Replacing the long-range repulsion in a C₈H₈ hydrocarbon with one square by a short-range lower bound

The molecule is C₈H₈, with the SMILES C=CC1=CC(C=C)=C1. Its eight carbons, numbered in that order, have one π orbital each, and the eight bonds are 1–2–…–7, 3–8 and 5–8. The Hamiltonian is H = −t Σ hᵢⱼ + U Σ nᵢ↑nᵢ↓ + Σ Vᵢⱼ(nᵢ − 1)(nⱼ − 1), where hᵢⱼ = Σσ (c†ᵢσ cⱼσ + h.c.) hops along a bond. Here t = 2.4 eV and U = 11.13 eV. The geometry is idealized as flat, with bonds of 1.4 Å, regular rings, radial bonds from the rings and 120° angles in the chains; 1–2–3–4 and 8–5–6–7 are trans. The last sum has each pair of atoms once. At r Å apart, Vᵢⱼ is the Mataga–Nishimoto form U/(1 + Ur/14.4) rounded to 0.01 eV, which at the shortest distances gives 5.35 eV at 1.40 Å, 4.40 eV at 1.98 Å and 3.87 eV at 2.425 Å.

E₀ is the lowest energy of this finite Pariser–Parr–Pople model with eight π electrons. How much of the repulsion can a short-range model keep, while staying below it as an operator?

Bounds are rounded outwards (lower ones down, upper ones up), and the uniform repulsion W is rounded down. Errors come from the printed numbers.

Up to one-body terms the repulsion is ½Σᵢⱼ Vᵢⱼnᵢnⱼ, with Vᵢᵢ = U. Its rows for inequivalent atoms are:
atom 1: 11.13, 5.35, 3.87, 2.83, 2.59, 2.09, 1.82, 3.28
atom 2: 5.35, 11.13, 5.35, 3.71, 3.08, 2.37, 2.09, 3.71
atom 3: 3.87, 5.35, 11.13, 5.35, 4.40, 3.08, 2.59, 5.35
atom 4: 2.83, 3.71, 5.35, 11.13, 5.35, 3.71, 3.28, 4.40

Put xᵢ = nᵢ − 1, so that Σxᵢ = 0; all eigenvalues below are on such neutral vectors. If V − W is positive semidefinite on them, dropping ½x·(V − W)x can only lower the energy. This is Onsager's argument, and it leaves the repulsion W and a one-body potential. The simpler model's ground state, tried in the full H, also gives an upper bound. A uniform on-site W can be as large as V's least eigenvalue, 4.594 eV, whose charge pattern is (0.13, −0.26, 0.51, −0.39, 0.51, −0.26, 0.13, −0.39). With W = 4.59 eV, the dropped term's mean in H's numerical ground state is spread over V's eigenvectors as follows.

eigenvalue v | ⟨x²⟩ along it | ½(v − 4.59)⟨x²⟩
4.594 | 0.4495 | 0.001
5.006 | 0.4431 | 0.092
5.738 | 0.4096 | 0.235
6.304 | 0.2815 | 0.241
6.947 | 0.2637 | 0.311
9.520 | 0.1092 | 0.269
13.274 | 0.0508 | 0.221

A small semidefinite program then chooses, for each of three ranges, a W that is positive semidefinite on neutral vectors and makes that mean nearly least, and V − W ⪰ 0 is checked exactly after rounding. The table has one entry of each symmetry class where some W isn't 0.

atom or pair | V | W on-site | W up to one bond | W up to two bonds
1 | 11.13 | 6.92 | 7.51 | 8.58
2 | 11.13 | 4.00 | 6.77 | 7.41
3 | 11.13 | 4.55 | 5.64 | 7.67
4 | 11.13 | 4.32 | 6.10 | 6.82
1–2 | 5.35 | 0 | 1.55 | 2.29
2–3 | 5.35 | 0 | 0.81 | 2.04
3–4 | 5.35 | 0 | 0.56 | 1.62
3–8 | 5.35 | 0 | 0.53 | 1.52
1–3 | 3.87 | 0 | 0 | 1.12
2–4 | 3.71 | 0 | 0 | 0.45
2–8 | 3.71 | 0 | 0 | −0.17
3–5 | 4.40 | 0 | 0 | 1.00
4–8 | 4.40 | 0 | 0 | 0.39

Each interacting model's energy is certified by Cholesky factorization in every spin sector, in about 6.2 s. The best determinant found, which breaks spin symmetry with |n↑ − n↓| up to 0.72, gives −12.168 eV, which is 1.411 eV above the last row's upper bound. Errors are measured from that bound, as shares of this correlation energy.

W | largest eigenvalue of V − W | dropped term's mean in H's state | Σ⟨nᵢ↑nᵢ↓⟩ in the simpler model | E₀ ≥ | E₀ ≤ | lower bound's error
none (Hartree) | 13.27 | 5.977 | degenerate | −21.968 | – | 595%
uniform on-site | 8.68 | 1.370 | 1.19 | −15.128 | −13.361 | 110%
on-site | 8.18 | 1.088 | 1.14 | −14.824 | −13.387 | 88%
up to one bond | 4.68 | 0.402 | 1.05 | −14.004 | −13.555 | 30%
up to two bonds | 2.38 | 0.149 | 1.02 | −13.734 | −13.574 | 11%
all of V | 0.00 | 0.000 | 1.00 | −13.580 | −13.579 | –

Cutting V off in the fluctuations x, while keeping the one-body potential, isn't safe. Taking U alone or U and the bonds' Vᵢⱼ as W leaves least eigenvalues of −6.54 and −7.47 eV in V − W, and gives energies of about −9.549 and −13.462 eV, both above E₀.